Raising a lower bound a few operators at a time: 5 electrons in 4 orbitals of the chloromethyl radical with its C–H4 bond stretched to 2.70 Å

The chloromethyl radical (CH₂Cl, SMILES [CH2]Cl), with its C–H4 bond stretched from 1.07 to 2.70 Å. We keep 5 electrons in 4 atom-centred combinations of ROHF/cc-pVDZ orbitals of the doublet, and freeze the other 20. They are 1 = sp(C→H4), 2 = s(H4), 3 = p(Cl), 4 = p(C).

Let a_p and b_p remove an up and a down electron from orbital p, and E_pq = a_p†a_q + b_p†b_q. Then H = Σ h_pq E_pq + ½ Σ (pq|rs) (E_pq E_rs − δ_qr E_ps) is defined by these rounded integrals, with h_pq = h_qp and (pq|rs) = (qp|rs) = (rs|pq). Any others are set to zero. That can drop small repulsion integrals, apart from their mean field, which we add to h. With that and the rounding, this H is only a model of the active space. Energies are in millihartree.
h11 = −1737, h22 = −1199, h33 = −1685, h44 = −1681, h12 = −18, h34 = −99
(11|11) = 590, (11|22) = 238, (11|33) = 267, (11|44) = 508, (22|22) = 575, (22|33) = 149, (22|44) = 199, (33|33) = 537, (33|44) = 279, (44|44) = 581
(12|12) = 5, (13|13) = 2, (14|14) = 39, (34|34) = 4
(11|12) = −14, (22|12) = −10, (33|12) = −12, (33|34) = 2, (44|12) = −15, (44|34) = 3
(13|14) = −2

E₀ is the lowest energy of this finite-basis H for 5 electrons with total spin 1/2. ⟨H⟩ is linear in the moments γ_pq = ⟨E_pq⟩ and Γ(pq|rs) = ⟨E_pq E_rs⟩ − δ_qr γ_ps, the spin-free one- and two-electron reduced density matrices (RDMs). As H is real, we can take the state to be real, with γ_pq = γ_qp and Γ(pq|rs) = Γ(rs|pq) = Γ(qp|sr). Minimizing ⟨H⟩ over all values of the moments that meet a chosen set of necessary conditions is a semidefinite program, and gives a lower bound (the variational 2-RDM method, or bootstrap).

Our operators are the excitations E_pq, the triplet excitations M_pq = √6 b_p†a_q, the singlet pairs S_pq = b_q a_p + b_p a_q, the triplet pairs T_pq = √6 a_q a_p, the hole pairs S† and T†, and c_p = √2 a_p and c†. The square roots only clear fractions. Averaging a state over all directions of its spin leaves γ and Γ unchanged, so we always do so, for trial states too. Then γ and Γ determine the averages of our operators' products. Normal ordering gives
⟨E_pq†E_rs⟩ = δ_pr γ_qs + Γ(qp|rs)
⟨M_pq†M_rs⟩ = 3δ_pr γ_qs − Γ(qp|rs) − 2Γ(qs|rp)
⟨S_pq†S_rs⟩ = Γ(pr|qs) + Γ(ps|qr)
⟨T_pq†T_rs⟩ = Γ(pr|qs) − Γ(ps|qr)
For holes, add 2δ_pq w_rs + 2δ_rs w_pq − δ_ps w_rq − δ_rq w_ps to each Γ(pq|rs), where w = δ − γ.

The N-representability conditions that we impose are:
- Sum rules, two for the number of electrons and one for the total spin: R = Σ γ_pp − 5, R_pq = Σ_r Γ(pq|rr) − 4γ_pq and V = Σ Γ(pq|qp) + 4 are zero.
- Box bounds: 0 ≤ γ_pp ≤ 2, 0 ≤ Γ(pp|qq) ≤ 4, and any other γ is within ±1 and Γ within ±2.
- ⟨A†A⟩ ≥ 0 for each single operator A above.
- The square O†O has ⟨O†O⟩ ≥ 0 for every real combination O of the operators in a chosen basis, so that their moment matrix ⟨A†B⟩ is positive semidefinite. It has a block for each type of operator, and the constant 1 counts as type E. Complete blocks give the P (S, T), Q (S†, T†) and G (E, M) conditions.

This H is small enough to diagonalize, so we do that first. To make a trial state, we take the main kets of the exact lowest state, and optimize and round their amplitudes. This trial state, which we don't normalize, gives an upper bound. In its kets, pq creates the singlet pair a_p†b_q† + a_q†b_p†, pp creates a_p†b_p†, and a lone p creates a_p†.
ψ = 50|12 33 4⟩ + 18|14 33 2⟩ + 15|11 33 4⟩ + 14|22 33 4⟩ − 13|12 44 3⟩ − 5|22 44 3⟩ − 4|13 44 2⟩ − 3|11 44 3⟩
Its energy is U ≈ −5220.286. The orbitals hold 1.00, 1.00, 1.93 and 1.07 electrons. By the gap we mean U minus the lower bound, and by a gain or loss a rise or fall of the lower bound. We also solve with complete blocks beforehand, and use that bound and E₀ to judge our progress and decide when to stop.

We start with these operators in the basis:
Complete blocks: T†
The bound is then −5626.

At each step we look for single operators or small groups that would rule out the current minimizer, and shortlist them, mainly by cheap estimates that use ψ. We try each candidate by solving again, and keep the one that raises the bound most per operator. Those that we show or work through are picked afterwards: the winner, and a sample that favours large gains and violations. Choices are made before rounding, and ties or very near ties are broken arbitrarily. Gains, losses and computed bounds follow from the rounded gaps, so a very small gain or loss shows as zero. Moments, matrix entries, weights and other diagnostics are each rounded from unrounded values, so they can disagree in the last digits, or show as zero when small. Numbers are computed in floating point unless they are called proved. Proved bounds are rounded outwards, and the windows between them come from the printed numbers. By the minimizer we mean the optimal moments, taken near their analytic centre if they aren't unique.

The dual solution is a certificate: it writes ⟨H⟩ as the bound plus nonnegative terms, such as weighted squares. A term's slack is its value in ψ, so the slacks add up to the gap and show where the bound, or ψ, falls short. In a tight certificate, an operator's square can therefore have a large weight only if the operator nearly annihilates ψ. A certificate's split into squares isn't unique, so squares that we quote in different places can come from different splits. In tables, O combines the new operators, and perhaps some already in the basis, so that its square has a negative average at the minimizer.

Step 1. The gap is 406. We try 22 candidates, and show 8.
Terms with most slack, taking at most one from each block: 165(1 − γ34) has 125; 39(2 + Γ(14|14)) has 78; 122(1 − γ12) has 54.
The off-diagonal moments that lower the minimizer's energy most, relative to ψ, are γ34 = 1 (0.25 in ψ; coefficient −198 in ⟨H⟩, counting every term with this moment), Γ(14|14) = −2 (0.00 in ψ; coefficient 39 in ⟨H⟩), Γ(11|12) = 2 (0.28 in ψ; coefficient −28 in ⟨H⟩) and Γ(12|44) = 2 (0.60 in ψ; coefficient −30 in ⟨H⟩).
add | O | ⟨O†O⟩ | in ψ | gain
E14, E41 | E14 + E41 | −4.0 | 0.25 | 73
M11, M21, M22 | M21 − 0.7 M22 + 0.5 M11 | −15 | 2.1 | 16
M14, M41 | M14 − M41 | −8.0 | 3.8 | 52
M21, M22 | M21 − 0.9 M22 | −13 | 1.2 | 15
S11, S44 | S11 + S44 | −8.0 | 0.47 | 78
S11†, S44† | S11† + S44† | −8.0 | 0.19 | 78
S34†, S44† | S34† + S44† | −12 | 0 | 6
c3†, c4† | c3† + 0.6 c4† | −0.84 | 0.11 | 115
We keep c3† and c4†. To see why c3† and c4† go together, note that c3†|13 44 2⟩ = c4†|14 33 2⟩. These kets have amplitudes −4 and 18 in ψ, so they cancel in c3† + 0.22 c4†. Its square averages to 0.0025 in ψ, against 0.066 for c3† alone. The new certificate has c4† in the square of c3† + 0.53 c4†, with weight 162, and its cross terms with c4† supply −170 of the coefficient −198 of γ34 in ⟨H⟩.

Step 2. The gap is 290.6. We try 22 candidates, and show 10.
Off the diagonal, the energy is lowered most by Γ(14|14) = −2 (0.00 in ψ; coefficient 39 in ⟨H⟩), γ34 = 0.53 (0.25 in ψ; coefficient −198 in ⟨H⟩) and Γ(11|12) = 2 (0.28 in ψ; coefficient −28 in ⟨H⟩).
The minimizer has Γ(12|22) = −2 (0.28 in ψ; coefficient −20 in ⟨H⟩), Γ(11|12) = 2 (0.28 in ψ; coefficient −28 in ⟨H⟩), γ11 = 1.28, γ12 = 1, γ22 = 1, Γ(11|11) = 0.55, Γ(11|22) = 1.06, Γ(12|21) = 0.24 and Γ(22|22) = 0. For O = E12 − 0.8 E11 + 0.8 E22,
⟨O†O⟩ = [γ22 + Γ(12|21)] + 0.64[γ11 + Γ(11|11)] + 0.64[γ22 + Γ(22|22)] − 1.6[γ12 + Γ(11|12)] + 1.6Γ(12|22) − 1.28Γ(11|22) = 1.24 + 1.17 + 0.64 − 4.80 − 3.20 − 1.36 = −6.31, against 1.0 in ψ.
Adding E11, E12 and E22 would constrain γ12, Γ(11|12) and Γ(12|22), whose box-bound terms have slack 54 + 11 + 4 = 69. They gain 16.3.
Other candidates:
add | O | ⟨O†O⟩ | in ψ | gain
E14, E41 | E14 + 0.9 E41 | −2.9 | 0.23 | 54.7
M14, M31 | M31 + 0.9 M14 | −9.4 | 1.7 | 7.9
M14, M41 | M14 − 0.9 M41 | −7.0 | 3.4 | 50.8
M21, M22 | M21 − 0.9 M22 | −12 | 1.2 | 14.3
S11, S12 | S11 − S12 | −5.6 | 0.65 | 11.2
S11, S44 | S44 + 0.9 S11 | −6.3 | 0.43 | 73.5
S11†, S33†, S44† | S11† + S33† + S44† | −24 | 0.2 | 90.0
S11†, S44† | S11† + S44† | −8.0 | 0.19 | 78.0
S12†, S22† | S22† + 0.9 S12† | −10 | 0.5 | 20.0
We keep S11† and S44†. The new certificate has S11† in the square of S11† + 0.53 S44†, with weight 18, and its cross terms with S11† supply all of the coefficient 39 of Γ(14|14) in ⟨H⟩.

Step 3. The gap is 212.6. We try 22 candidates, and show 7.
Slack in each block or other part of the certificate, leaving out any that rounds to zero: box bounds 147, single operators 48, S† 4, T† 4, c† 10.
Terms with most slack: 122(1 − γ12) has 54; the square of S22† with weight 85 has 17.
(a) The minimizer has Γ(13|14) = 2 (0.00 in ψ; coefficient −4 in ⟨H⟩), γ11 = 1.28, γ44 = 1, Γ(11|33) = 2.49, Γ(11|44) = 1, Γ(13|31) = −1.15 and Γ(14|41) = −0.72. For O = M31 + 0.9 M14,
⟨O†O⟩ = [3γ11 − 2Γ(11|33) − Γ(13|31)] + 0.81[3γ44 − 2Γ(11|44) − Γ(14|41)] − 5.4Γ(13|14) = 0.01 + 1.39 − 10.80 = −9.40, against 1.7 in ψ.
Adding M14 and M31 would constrain Γ(13|14), whose box-bound term has slack 8. They gain 7.9.
(b) The minimizer has Γ(34|44) = −2 (0.25 in ψ; coefficient 6 in ⟨H⟩), γ33 = 1.72, γ34 = 0.53, Γ(33|44) = 1.51, Γ(34|43) = −0.66 and Γ(44|44) = 0. For O = S34† + S44†,
⟨O†O⟩ = [2 − γ33 − γ44 + Γ(33|44) + Γ(34|43)] + [4 − 4γ44 + 2Γ(44|44)] + 2[2Γ(34|44) − 2γ34] = 0.13 + 0.00 − 10.12 = −9.99, against 0 in ψ.
Adding S34† would constrain Γ(13|14) and Γ(34|44), whose box-bound terms have slack 8 + 4 = 12. It gains 14.5.
Gains from other candidates: E11, E12 and E21 → 20.8; M11 and M21 → 11.3; S11 and S22 → 10.0; S22† → 10.0; S33† → 12.0.
We keep S34†, which puts a singlet pair into p(Cl) and p(C). Since S34† puts an electron into the nearly full p(Cl), it nearly annihilates ψ, and its square averages to about 0 there. The new certificate has S34† in the square of S44† − 0.67 S11† + 0.51 S34†, with weight 3.0, and its cross terms with S34† supply all of the coefficient 6 of Γ(34|44) in ⟨H⟩.

Step 4. The gap is 198.1. We try 22 candidates, and show 9.
Off the diagonal, the energy is lowered most by γ34 = 0.56 (0.25 in ψ; coefficient −198 in ⟨H⟩), Γ(11|12) = 2 (0.28 in ψ; coefficient −28 in ⟨H⟩), Γ(12|44) = 2 (0.60 in ψ; coefficient −30 in ⟨H⟩) and Γ(12|33) = 2 (1.08 in ψ; coefficient −24 in ⟨H⟩).
The minimizer has Γ(11|12) = 2 (0.28 in ψ; coefficient −28 in ⟨H⟩), γ11 = 1.32, Γ(11|11) = 0.64, Γ(11|22) = 1.10 and Γ(12|21) = 0.14. For O = M11 + M21,
⟨O†O⟩ = [3γ11 − 3Γ(11|11)] + [3γ11 − 2Γ(11|22) − Γ(12|21)] − 6Γ(11|12) = 2.04 + 1.62 − 12.00 = −8.34, against 1.5 in ψ.
Adding M11 and M21 would constrain Γ(11|12), whose box-bound term has slack 11. They gain 11.2.
Other candidates:
add | O | ⟨O†O⟩ | in ψ | gain
E11, E34, E43 | E34 + 0.9 E43 − 0.8 E11 | −7.1 | 0.80 | 16.7
E22, E44 | E22 − E44 | −1.1 | 0.16 | 19.7
M11, M21, M22 | M21 − 0.8 M22 + 0.5 M11 | −15 | 2.5 | 15.3
M21, M22 | M21 − 0.9 M22 | −12 | 1.2 | 14.0
S11, S22 | S22 + 0.9 S11 | −6.2 | 0.71 | 10.0
S12, S22 | S22 + 0.9 S12 | −6.2 | 2.5 | 11.9
S22† | S11† + S22† | −8.0 | 0.79 | 10.0
S33† | S33† + S34† | −10 | 0 | 24.2
We keep S33†, which puts a singlet pair into p(Cl). Since S33† puts an electron into the nearly full p(Cl), it nearly annihilates ψ, and its square averages to about 0 there. The new certificate has S33† in the square of S33† + 0.009 S44† + …, with weight 114, and its cross terms with S33† supply all of the coefficient 4 of Γ(34|34) in ⟨H⟩.

Step 5. The gap is 173.9. We try 22 candidates, and show 12.
(a) The minimizer has Γ(12|12) = −2 (0.10 in ψ; coefficient 5 in ⟨H⟩), γ11 = 1.30, γ22 = 1, Γ(11|11) = 0.61 and Γ(22|22) = 0. For O = S11† + S22†,
⟨O†O⟩ = [4 − 4γ11 + 2Γ(11|11)] + [4 − 4γ22 + 2Γ(22|22)] + 4Γ(12|12) = 0.02 + 0.00 − 8.00 = −7.98, against 0.79 in ψ.
Adding S22† would constrain Γ(12|12), whose box-bound term has slack 10. It gains 10.0.
(b) The minimizer has Γ(12|22) = −2 (0.28 in ψ; coefficient −20 in ⟨H⟩), γ12 = 1, Γ(11|22) = 1.09 and Γ(12|21) = 0.18. For O = S22† + 0.9 S12†,
⟨O†O⟩ = [4 − 4γ22 + 2Γ(22|22)] + 0.81[2 − γ11 − γ22 + Γ(11|22) + Γ(12|21)] + 1.8[2Γ(12|22) − 2γ12] = 0.00 + 0.79 − 10.80 = −10.01, against 0.5 in ψ.
Adding S12† and S22† would constrain γ12, Γ(11|12), Γ(12|12) and Γ(12|22), whose box-bound terms have slack 54 + 11 + 10 + 4 = 79. They gain 31.5, and separately they gain 7.3 and 10.0.
Gains from other candidates: E11, E12 and E21 → 20.9; E12, E22 and E44 → 37.7; E12 and E44 → 8.9; E21 and E44 → 7.8; E22 and E44 → 18.6; M11 and M21 → 11.2; M12 and M21 → 8.3; M21 and M22 → 13.9; S11 and S12 → 10.9; S11 and S22 → 9.9.
We keep S12† and S22†.

Step 6. The gap is 142.4. We try 22 candidates, and show 7.
Slack by part: box bounds 79, single operators 27, S† 19, T† 5, c† 12.
Terms with most slack: 126(1 − γ12) has 56; the square of S22† + 0.28 S11† + 0.12 S44† + 0.03 S12† + … with weight 66 has 19; the square of c3† + 0.54 c4† with weight 159 has 12.
Off the diagonal, the energy is lowered most by γ34 = 0.55 (0.25 in ψ; coefficient −198 in ⟨H⟩), Γ(11|12) = 0.93 (0.28 in ψ; coefficient −28 in ⟨H⟩) and Γ(12|44) = 1.14 (0.60 in ψ; coefficient −30 in ⟨H⟩).
The minimizer has Γ(22|44) = 1.50 (1.07 in ψ), γ22 = 1.00, γ44 = 0.99, Γ(22|22) = 0 and Γ(44|44) = 0. For O = E22 − E44,
⟨O†O⟩ = [γ22 + Γ(22|22)] + [γ44 + Γ(44|44)] − 2Γ(22|44) = 1.00 + 0.99 − 3.00 = −1.01, against 0.16 in ψ.
Adding E22 and E44 gains 18.7.
Other candidates:
add | O | ⟨O†O⟩ | in ψ | gain
M12, M22 | M12 + 0.7 M22 | −2.0 | 0.68 | 50.8
M12, M33 | M12 − M33 | −4.6 | 0.70 | 4.6
M22, M34 | M34 − 0.8 M22 | −4.6 | 1.5 | 4.1
M23, M24 | M24 − 0.7 M23 | −4.9 | 1.7 | 5.9
S12, S22 | S22 − 0.7 S12 | −2.1 | 0.20 | 91.5
S13†, S23† | S23† + 0.9 S13† | −3.4 | 0.03 | 6.2
We keep S12 and S22. Note that S22|22 33 4⟩ = S12|12 33 4⟩. These kets have amplitudes 14 and 50 in ψ, so they cancel in S22 − 0.28 S12. Its square averages to 0.0088 in ψ, against 0.19 for S22 alone. The new certificate has S12 in the square of S22 − 0.51 S12, with weight 61.

Step 7. The gap is 50.9. We try 22 candidates, and show 9.
Slack by part: box bounds 16, single operators 12, S 3, S† 7, T† 7, c† 6.
Terms with most slack: 6.0(2 + Γ(13|32)) has 9; 4.0(2 + Γ(23|42)) has 7; the square of S11† + 0.29 S44† + 0.26 S22† + 0.09 S12† + … with weight 33 has 7.
Off the diagonal, the energy is lowered most by γ34 = 0.45 (0.25 in ψ; coefficient −198 in ⟨H⟩), Γ(12|44) = 1.70 (0.60 in ψ; coefficient −30 in ⟨H⟩) and Γ(11|12) = 0.54 (0.28 in ψ; coefficient −28 in ⟨H⟩).
The minimizer has Γ(11|34) = 1.61 (0.24 in ψ; coefficient 0 in ⟨H⟩), Γ(13|41) = 1.20 (−0.03 in ψ; coefficient −4 in ⟨H⟩), Γ(11|33) = 2.27, Γ(11|44) = 1.03, Γ(13|31) = −1.14 and Γ(14|41) = −0.89. For O = S14 − 0.8 S13,
⟨O†O⟩ = [Γ(11|44) + Γ(14|41)] + 0.64[Γ(11|33) + Γ(13|31)] − 1.6[Γ(11|34) + Γ(13|41)] = 0.14 + 0.72 − 4.50 = −3.64, against 0.42 in ψ.
Adding S13 and S14 gains 4.5, though neither helps alone.
Other candidates:
add | O | ⟨O†O⟩ | in ψ | gain
E31, E32 | E31 + 0.9 E32 | −2.5 | 0.09 | 7.7
M12, M33 | M12 − M33 | −7.4 | 0.70 | 7.0
M14, M24 | M24 + 0.8 M14 | −6.2 | 0.83 | 1.2
M31, M32 | M31 − 0.9 M32 | −7.5 | 0.06 | 7.0
M32, M42 | M42 − 0.9 M32 | −5.5 | 1.3 | 3.8
S11 | S11 − 0.9 S12 + 0.8 S22 | −1.0 | 0.11 | 4.7
S13†, S14† | S13† − S14† | −4.5 | 0.16 | 4.3
S13†, S23† | S13† + S23† | −5.7 | 0.03 | 8.0
We keep S11, which takes a singlet pair from sp(C→H4).

Step 8. The gap is 46.2. We try 22 candidates, and show 9.
The minimizer has Γ(12|33) = −0.78 (1.08 in ψ; coefficient −24 in ⟨H⟩) and Γ(13|32) = −2 (−0.54 in ψ; coefficient 0 in ⟨H⟩). For A = M32, B = M31 and C = M42,
⟨A†A⟩ = 3γ22 − 2Γ(22|33) − Γ(23|32) = 0.64
⟨A†B⟩ = 3γ12 − 2Γ(12|33) − Γ(13|32) = 4.83, ⟨B†B⟩ = 3γ11 − 2Γ(11|33) − Γ(13|31) = 0.05
⟨A†C⟩ = −2Γ(22|34) − Γ(23|42) = 3.33, ⟨B†C⟩ = −2Γ(12|43) − Γ(13|42) = −0.03, ⟨C†C⟩ = 3γ22 − 2Γ(22|44) − Γ(24|42) = 0.10
So O = A − 0.9B − 0.6C has ⟨O†O⟩ = −12, against 0.4 in ψ.
Adding M31, M32 and M42 gains 12.7.
Other candidates:
add | O | ⟨O†O⟩ | in ψ | gain
E12, E44 | E44 − 0.9 E12 | −1.5 | 1.5 | 4.8
E31, E32 | E31 + 0.9 E32 | −2.7 | 0.09 | 9.0
M12, M33 | M12 − M33 | −8.1 | 0.70 | 8.1
M14, M24 | M24 + 0.9 M14 | −9.0 | 1.0 | 5.6
M21, M33 | M33 − 0.9 M21 | −6.9 | 0.62 | 7.7
M31, M32 | M31 − 0.9 M32 | −8.1 | 0.06 | 9.2
S13, S23 | S23 + 0.9 S13 | −3.2 | 2.7 | 5.3
S13†, S23† | S13† + S23† | −6.2 | 0.03 | 9.6
We keep S13† and S23†.

If a square averages to −v at the minimizer, forcing it up to zero should raise the bound by about kv²/2, where k is its stiffness. A new operator often gains more than that, since it allows other squares too. One extra solve gives the stiffness of every square: 1/k = gᵀ(∇²Φ)⁻¹g, where g is the gradient of that average with respect to the independent moments, and Φ = −μ Σ log det is the interior-point solver's barrier, summed over the blocks and scalar inequalities, at the central path's point with μ = gap/200. These estimates can be a poor guide, so we leave them out at steps where box bounds account for much of the gap, and out of a step's table, or its set of worked examples, if that has an estimate far above the gap.

Step 9. The gap is 36.6. We try 22 candidates, and show 8.
Slack by part: box bounds 8.1, single operators 8.0, S 0.4, S† 6.4, T† 6.9, c† 6.8.
The minimizer has Γ(11|34) = 1.61 (0.24 in ψ; coefficient 0 in ⟨H⟩), γ11 = 1.20, γ33 = 1.79, γ44 = 0.99, Γ(11|11) = 0.45, Γ(34|34) = 0.00 and Γ(34|43) = −0.75. For O = E34 − 0.9 E11 + 0.6 E43,
⟨O†O⟩ = [γ44 + Γ(34|43)] + 0.81[γ11 + Γ(11|11)] + 0.36[γ33 + Γ(34|43)] − 2.88Γ(11|34) + 1.2Γ(34|34) = 0.24 + 1.34 + 0.37 − 4.64 + 0.00 = −2.69, against 0.60 in ψ.
Adding E11, E34 and E43 would give the enlarged matrix the lowest eigenvalue −1.2, whose eigenvector's square has stiffness 17, which suggests a gain of 12. They gain 4.0.
Other candidates:
add | lowest eigenvector of the enlarged matrix | eigenvalue −v | eigenvector's square in ψ | k | kv²/2 | gain
E32, E42 | 0.8 E32 + 0.6 E42 | −1.3 | 0.18 | 50 | 42 | 5.9
M22, M34 | 0.8 M34 − 0.6 M22 | −3.1 | 0.89 | 5.7 | 27 | 4.5
M31, M41 | 0.8 M31 + 0.6 M41 | −3.2 | 0.29 | 2.9 | 15 | 4.7
M32, M42 | 0.7 M42 − 0.7 M32 | −3.0 | 0.70 | 3.5 | 16 | 3.9
S44 | 0.7 S44 + 0.6 S22 − 0.4 S12 + 0.2 S11 | −0.18 | 0.16 | 34 | 0.6 | 0.7
S14† | 0.7 S14† − 0.7 S13† + … | −2.1 | 0.08 | 4.9 | 11 | 4.3
S24† | 0.8 S23† + 0.6 S24† + … | −2.4 | 0.19 | 12 | 35 | 6.2
We keep S24†, which puts a singlet pair into s(H4) and p(C).

Step 10. The gap is 30.4. We try 22 candidates.
As a check, we then solve for each operator not yet in block S, with these gains: S13 → 0.0; S14 → 0.0; S23 → 0.0; S24 → 0.0; S33 → 0.0; S34 → 0.2; S44 → 0.7.
And for each not yet in block S†: S14† → 16.9.
The best of these is also the best of our candidates. We keep S14†, which puts a singlet pair into sp(C→H4) and p(C).

Step 11. The gap is 13.54. We try 22 candidates, and show 7.
Slack by part: box bounds 0.7, single operators 3.4, S 0.3, S† 4.9, T† 4.2.
Off the diagonal, the energy is lowered most by γ34 = 0.30 (0.25 in ψ; coefficient −198 in ⟨H⟩), Γ(14|14) = −0.07 (0.00 in ψ; coefficient 39 in ⟨H⟩), Γ(14|41) = −0.933 (−0.911 in ψ; coefficient 39 in ⟨H⟩) and Γ(12|22) = 0.305 (0.275 in ψ; coefficient −20 in ⟨H⟩).
The minimizer has Γ(14|24) = 0.18 (0.00 in ψ; coefficient 0 in ⟨H⟩), Γ(44|44) = 0 (0.13 in ψ), Γ(24|24) = −0.06 (0.00 in ψ; coefficient 0 in ⟨H⟩), Γ(11|22) = 0.96, Γ(12|21) = 0.56, Γ(12|22) = 0.30 and Γ(22|22) = 0.13. For O = S44 + 0.8 S22 − 0.5 S12,
⟨O†O⟩ = 2Γ(44|44) + 1.28Γ(22|22) + 0.25[Γ(11|22) + Γ(12|21)] + 3.2Γ(24|24) − 2Γ(14|24) − 1.6Γ(12|22) = 0.00 + 0.17 + 0.38 − 0.19 − 0.36 − 0.48 = −0.48, against 0.34 in ψ.
Adding S44 would give eigenvalue −0.33 and stiffness 26, so we expect 1.4. It gains 1.29.
Other candidates:
add | eigenvector | −v | in ψ | k | kv²/2 | gain
E12, E22, E44 | 0.8 E44 − 0.6 E22 − 0.1 E12 | −0.088 | 0.055 | 250 | 1.0 | 0.87
E13, E14 | 0.9 E14 − 0.3 E13 | −0.076 | 0.11 | 580 | 1.7 | 1.18
E14, E31 | 0.9 E31 − 0.5 E14 | −0.024 | 0.046 | 1100 | 0.32 | 0.51
M14, M24, M31 | 0.7 M24 − 0.6 M31 + 0.3 M14 | −0.18 | 0.35 | 30 | 0.49 | 0.39
M24, M31, M32 | 0.8 M31 − 0.5 M24 − 0.4 M32 | −0.12 | 0.26 | 38 | 0.27 | 0.20
S34, S44 | 0.7 S44 − 0.4 S34 + 0.4 S22 − 0.3 S12 + … | −0.54 | 0.040 | 28 | 4.1 | 3.55
We keep S34 and S44. Note that S44|12 44 3⟩ = −2 S34|12 33 4⟩. These kets have amplitudes −13 and 50 in ψ, so they cancel in S44 − 0.52 S34. Its square averages to 0.021 in ψ, against 0.26 for S44 alone. The new certificate has S34 in the square of S44 − 0.53 S34 + 0.3 S22 + 0.07 S11 + …, with weight 6.4, and its cross terms with S34 supply −0.92 of the coefficient −4 of Γ(13|14) in ⟨H⟩.

Step 12. The gap is 9.99. We try 21 candidates, and show 9.
Slack by part: single operators 2.6, S 0.2, S† 3.5, T† 3.7.
Off the diagonal, the energy is lowered most by γ34 = 0.264 (0.246 in ψ; coefficient −198 in ⟨H⟩), Γ(12|44) = 0.66 (0.60 in ψ; coefficient −30 in ⟨H⟩), Γ(12|33) = 1.15 (1.08 in ψ; coefficient −24 in ⟨H⟩) and γ12 = 0.61 (0.56 in ψ; coefficient −36 in ⟨H⟩).
add | eigenvector | −v | in ψ | k | kv²/2 | gain
E11, E22, E34 | 0.9 E34 − 0.4 E22 + 0.1 E11 | −0.012 | 0.022 | 1600 | 0.12 | 0.20
E22, E34 | E34 − 0.3 E22 | −0.0043 | 0.011 | 2900 | 0.03 | 0.09
E22, E34, E44 | 0.7 E34 − 0.6 E22 + 0.4 E44 | −0.034 | 0.030 | 820 | 0.47 | 0.67
E31, E41, E42 | 0.8 E41 − 0.4 E31 − 0.4 E42 | −0.17 | 0.049 | 41 | 0.59 | 1.95
E41, E42 | 0.9 E41 − 0.4 E42 | −0.13 | 0.052 | 38 | 0.32 | 0.75
M31, M32, M41 | 0.9 M31 + 0.3 M41 + 0.2 M32 | −0.023 | 0.0001 | 1000 | 0.26 | 0.42
M31, M41 | M31 + 0.2 M41 | −0.020 | 0.0016 | 1200 | 0.24 | 0.37
S14, S24 | 0.9 S14 − 0.4 S24 | −0.13 | 0.085 | 46 | 0.39 | 0.72
S33 | 0.9 S44 − 0.5 S34 + 0.07 S33 + … | −0.018 | 0.0041 | 1400 | 0.23 | 0.15
We keep E31, E41 and E42. Note that E41|11 33 4⟩ = E42|12 33 4⟩. These kets have amplitudes 15 and 50 in ψ, so they cancel in E41 − 0.3 E42. Its square averages to 0.027 in ψ, against 0.092 for E41 alone. The new certificate has E42 in the square of E31 − 0.51 E41 + 0.24 E42, with weight 23, and its cross terms with E42 supply −5.5 of the coefficient −36 of γ12 in ⟨H⟩.

Step 13. The gap is 8.04. We try 15 candidates, and show 7.
Terms with most slack: the square of T12† with weight 7.4 has 1.7; the square of T12† with weight 7.4 has 1.7.
(a) The minimizer has Γ(24|42) = −0.17 (0.06 in ψ; coefficient 0 in ⟨H⟩), Γ(14|32) = −0.037 (−0.071 in ψ; coefficient 0 in ⟨H⟩), γ12 = 0.585 (0.559 in ψ; coefficient −36 in ⟨H⟩), γ11 = 1.020, γ22 = 1.002, Γ(14|41) = −0.877, Γ(14|42) = −0.294, Γ(23|32) = −0.901 and Γ(23|42) = −0.268. For O = E32 − 0.8 E41 + 0.6 E42,
⟨O†O⟩ = [γ22 + Γ(23|32)] + 0.64[γ11 + Γ(14|41)] + 0.36[γ22 + Γ(24|42)] − 1.6Γ(14|32) + 1.2Γ(23|42) − 0.96[γ12 + Γ(14|42)] = 0.101 + 0.092 + 0.300 + 0.059 − 0.322 − 0.279 = −0.049, against 0.044 in ψ.
Adding E32 would give eigenvalue −0.034 and stiffness 380, so we expect 0.22. It gains 0.48.
(b) The minimizer has Γ(22|34) = 0.352 (0.25 in ψ; coefficient 0 in ⟨H⟩), Γ(22|44) = 1.16 (1.07 in ψ), γ44 = 1.078, Γ(22|22) = 0.10, Γ(34|43) = −0.98, Γ(34|44) = 0.277 and Γ(44|44) = 0.16. For O = E34 − 0.9 E22 + 0.6 E44,
⟨O†O⟩ = [γ44 + Γ(34|43)] + 0.81[γ22 + Γ(22|22)] + 0.36[γ44 + Γ(44|44)] − 1.8Γ(22|34) + 1.2Γ(34|44) − 1.08Γ(22|44) = 0.098 + 0.893 + 0.446 − 0.634 + 0.332 − 1.253 = −0.118, against 0.073 in ψ.
Adding E22, E34 and E44 would give eigenvalue −0.052 and stiffness 810, so we expect 1.1. They gain 1.60, though none of them helps alone.
Gains from other candidates: E12, E22, E34 and E44 → 2.55; E22 and E34 → 0.12; M11, M21 and M34 → 0.35; M11, M21, M34 and M44 → 0.73; S33 → 0.29.
We keep E12, E22, E34 and E44.

Step 14. The gap is 5.49. We try 17 candidates.
Slack by part: single operators 1.3, E 1.5, S 0.3, S† 1.0, T† 1.4.
Off the diagonal, the energy is lowered most by γ34 = 0.262 (0.246 in ψ; coefficient −198 in ⟨H⟩), Γ(12|33) = 1.14 (1.08 in ψ; coefficient −24 in ⟨H⟩), γ12 = 0.593 (0.559 in ψ; coefficient −36 in ⟨H⟩) and Γ(12|44) = 0.63 (0.60 in ψ; coefficient −30 in ⟨H⟩).
As a check, we then solve for each operator not yet in block E, with these gains: the constant → 0.06; E11 → 0.08; E13 → 0.00; E14 → 0.00; E21 → 0.56; E23 → 0.01; E24 → 0.00; E32 → 0.00; E33 → 0.04; E43 → 0.03.
And for each not yet in block S: S13 → 0.00; S14 → 0.00; S23 → 0.00; S24 → 0.00; S33 → 0.23.
The best of these is also the best of our candidates. We keep E21, which moves an electron from sp(C→H4) to s(H4). The new certificate has E21 in the square of E34 − 0.8 E22 + 0.52 E44 + 0.09 E21 + …, with weight 54, and its cross terms with E21 supply −7.8 of the coefficient −36 of γ12 in ⟨H⟩.

Step 15. The gap is 4.93. We try 13 candidates, and show 8.
Terms with most slack: the square of T12† with weight 5.8 has 1.3; the square of T12† with weight 5.8 has 1.3.
add | eigenvector | −v | in ψ | k | kv²/2 | gain
1 | 0.8 E22 − 0.3 E44 − 0.2 E34 − 0.5 + … | −0.0022 | 0.0022 | 48000 | 0.12 | 0.28
E23 | 0.9 E41 − 0.3 E42 + 0.03 E31 − 0.02 E23 | −0.00039 | 0.028 | 17000 | <0.01 | 0.01
E24 | 0.7 E41 + 0.7 E31 − 0.2 E42 − 0.022 E24 | −0.00032 | 0.0074 | 8300 | <0.01 | 0.00
E32 | 0.7 E41 + 0.7 E32 − 0.2 E31 − 0.06 E42 | −0.020 | 0.014 | 260 | 0.05 | 0.05
E33 | 0.9 E22 − 0.4 E44 − 0.2 E33 + 0.1 E12 + … | −0.0050 | 0.0017 | 7200 | 0.09 | 0.28
E43 | 0.7 E44 − 0.7 E22 − 0.2 E43 − 0.2 E34 + … | −0.010 | 0.0007 | 2200 | 0.11 | 0.23
M12, M22, M44 | 0.9 M12 + 0.3 M22 + 0.1 M44 | −0.011 | 0.18 | 890 | 0.05 | 0.13
S33 | 0.9 S44 − 0.5 S34 + 0.07 S33 − 0.04 S22 + … | −0.015 | 0.0029 | 4000 | 0.45 | 0.18
We keep the constant.

Step 16. The gap is 4.65. We try 14 candidates, and show 6.
add | eigenvector | −v | in ψ | k | kv²/2 | gain
E14 | 0.8 E41 + 0.6 E31 − 0.2 E42 + 0.06 E14 | −0.00058 | 0.010 | 37000 | 0.01 | 0.03
E32 | 0.7 E32 + 0.7 E41 − 0.2 E31 − 0.06 E42 | −0.017 | 0.014 | 420 | 0.06 | 0.14
E33 | 0.7 E22 − 0.4 E44 − 0.4 E33 + 0.3 + … | −0.0015 | 0.00068 | 9200 | 0.01 | 0.03
E43 | 0.7 E44 − 0.6 E22 − 0.2 E34 − 0.2 E43 + … | −0.0038 | 0.00080 | 2200 | 0.02 | 0.09
M12, M22, M44 | 0.9 M12 + 0.3 M22 + 0.1 M44 | −0.014 | 0.18 | 940 | 0.09 | 0.15
S33 | 0.9 S44 − 0.5 S34 − 0.07 S22 + 0.07 S33 + … | −0.015 | 0.0028 | 4200 | 0.47 | 0.19
We keep S33, which takes a singlet pair from p(Cl). The new certificate has S33 in the square of S44 − 0.53 S34 + 0.21 S11 + 0.07 S33 + …, with weight 11, and its cross terms with S33 supply 0.66 of the coefficient 2 of Γ(13|13) in ⟨H⟩.

Steps 17 and 18, showing only what we keep:
step | gap | add | O | ⟨O†O⟩ | in ψ | gain
17 | 4.46 | E32 | E32 + 0.8 E41 | −0.030 | 0.014 | 0.19
18 | 4.27 | M11, M12, M21, M34 | M21 − 0.7 M12 + 0.6 M11 + 0.6 M34 | −0.10 | 0.36 | 0.46

With 32 operators added, the bound is −5224.10 and the gap is 3.81. We stop here, because little is left to gain in this way.

To judge what completing one block would gain, we can add up kv²/2 over the negative eigenvectors that it would have at the last minimizer:
block | lowest eigenvalue | Σ kv²/2 | gain
E | −0.020 | 0.12 | 0.15
M | −0.016 | 0.23 | 0.42
S | −0.010 | 0.02 | 0.01
T | 0.059 | 0 | 0.00
Completing every block, which gives all of P, Q and G, would leave a gap of 3.33. Adding the T1 and T2 conditions as well, ⟨O†O + OO†⟩ ≥ 0 for every cubic O, would leave 0.090.

To see which of the first 17 choices still matter, we take each out of the final basis in turn:
operators | gain when added | loss if removed now
c3†, c4† | 115 | 0.00
S11†, S44† | 78.0 | 6.90
S34† | 14.5 | 0.19
S33† | 24.2 | 0.75
S12†, S22† | 31.5 | 4.54
S12, S22 | 91.5 | 0.75
S11 | 4.7 | 0.43
S13†, S23† | 9.6 | 0.93
S24† | 6.2 | 1.46
S14† | 16.9 | 2.13
S34, S44 | 3.55 | 4.24
E31, E41, E42 | 1.95 | 2.40
E12, E22, E34, E44 | 2.55 | 3.30
E21 | 0.56 | 1.01
1 | 0.28 | 0.37
S33 | 0.19 | 0.39
E32 | 0.19 | 0.39

Call an orbital full if it holds over 1.5 electrons in ψ, empty if under 0.5, and otherwise half-full. This is what the bound loses when a whole class of operators is taken out of the basis, leaving aside the constant and any linear operators:
block | takes electrons from | puts them into | operators | loss
E | half-full | half-full | 6 | 5.36
E | half-full | full | 3 | 2.29
M | half-full | half-full | 3 | 0.46
M | half-full | full | 1 | 0.46
S | half-full, half-full | – | 4 | 6.63
S | full, full | – | 1 | 0.39
S | full, half-full | – | 1 | 1.39
S† | – | half-full, half-full | 6 | 13.40
S† | – | full, half-full | 3 | 1.02
S† | – | full, full | 1 | 0.75
T† | – | half-full, half-full | 3 | 9.14
T† | – | full, half-full | 3 | 13.00

For a proof in whole numbers, we take the conditions that we chose, and leave out operators or split blocks wherever that loses little. We then search for whole numbers near their sum-of-squares certificate for 20⟨H⟩, by lattice reduction and simulated annealing, having found nothing good enough for 10⟨H⟩. Each Gram matrix Z below is given by its lower triangle. It is positive semidefinite, since in Gaussian elimination no pivot is negative, and a zero pivot has only zeros beside it, and so Σ Z_AB ⟨A†B⟩ ≥ 0.

E22: 3608
1: −2740 2104
E34: −1135 826 430
E44: −574 423 198 99
E12: 591 −449 −186 −94 97
E21: −550 417 173 88 −90 84
Pivots: 3608, 23, 17, 0.10, 0.01, 0.05

E41: 630
E31: 475 433
E32: 232 159 168
E42: −119 −90 −25 27
Pivots: 630, 75, 79, 0.07

M21: 90
M12: −78 70
M11: 59 −52 39
M34: 59 −52 39 39
Pivots: 90, 2.4, 0.009, 0

S44: 400
S22: 12 322
S34: −213 3 114
S12: −32 −130 13 56
S11: 71 66 −35 −36 39
S33: 28 0 −15 −2 5 2
Pivots: 400, 322, 0.30, 1.4, 0.39, 0.006

S33†: 3002
S22†: 0 799
S11†: 5 −113 507
S34†: −43 −3 15 465
S12†: 2 224 121 −13 111
S44†: −8 −12 124 66 32 42
Pivots: 3002, 799, 491, 464, 0.13, 1.5

S23†: 1775
S13†: 15 330
S14†: 60 −277 279
S24†: 502 −114 127 187
Pivots: 1775, 330, 44, 0.08

T23†: 1855
T13†: 174 635
T24†: 477 0 126
T14†: 74 160 8 41
Pivots: 1855, 619, 0.11, 0.17

Single squares, with |O|² = O†O: 802|T34†|²
Sum rules: −11622 R + 4969 R11 − 858 R12 − 56 R22 − 594 R33 + 312 R34 + 4871 R44 − 44 V
Subtract the averages of all these from 20⟨H⟩. For example, these coefficients of 20⟨H⟩ split as follows:
γ12: −720 = −1084 (E) − 312 (M) − 1664 (S†) − 1092 (T†) + 3432 (sum rules)
γ34: −3960 = 1652 (E) − 542 (S†) − 3822 (T†) − 1248 (sum rules)
Γ(11|12): −560 = −42 (M) − 144 (S) + 484 (S†) − 858 (sum rules)
Γ(12|21): 100 = 181 (E) − 160 (M) + 56 (S) + 111 (S†) − 88 (sum rules)
Γ(12|22): −400 = 82 (E) − 520 (S) + 896 (S†) − 858 (sum rules)
Γ(12|33): −480 = 30 (S†) + 348 (T†) − 858 (sum rules)
Γ(12|44): −600 = −12 (E) + 254 (S†) + 16 (T†) − 858 (sum rules)
Γ(13|31): 40 = 433 (E) + 330 (S†) − 635 (T†) − 88 (sum rules)
Γ(14|41): 780 = 630 (E) + 279 (S†) − 41 (T†) − 88 (sum rules)
Γ(34|43): 80 = 430 (E) − 39 (M) + 114 (S) + 465 (S†) − 802 (single squares) − 88 (sum rules)
Every moment cancels, and the remainder is −104486.
So E₀ ≥ −104486/20. The computed bound was −5224.10, so this shorter proof gives up 0.20.

With the trial state, we have proved −5224.30 ≤ E₀ ≤ −5220.28, a window of 4.02. Our earlier diagonalization gave E₀ ≈ −5220.37, so the lower bound is off by 3.93 and the upper by 0.09.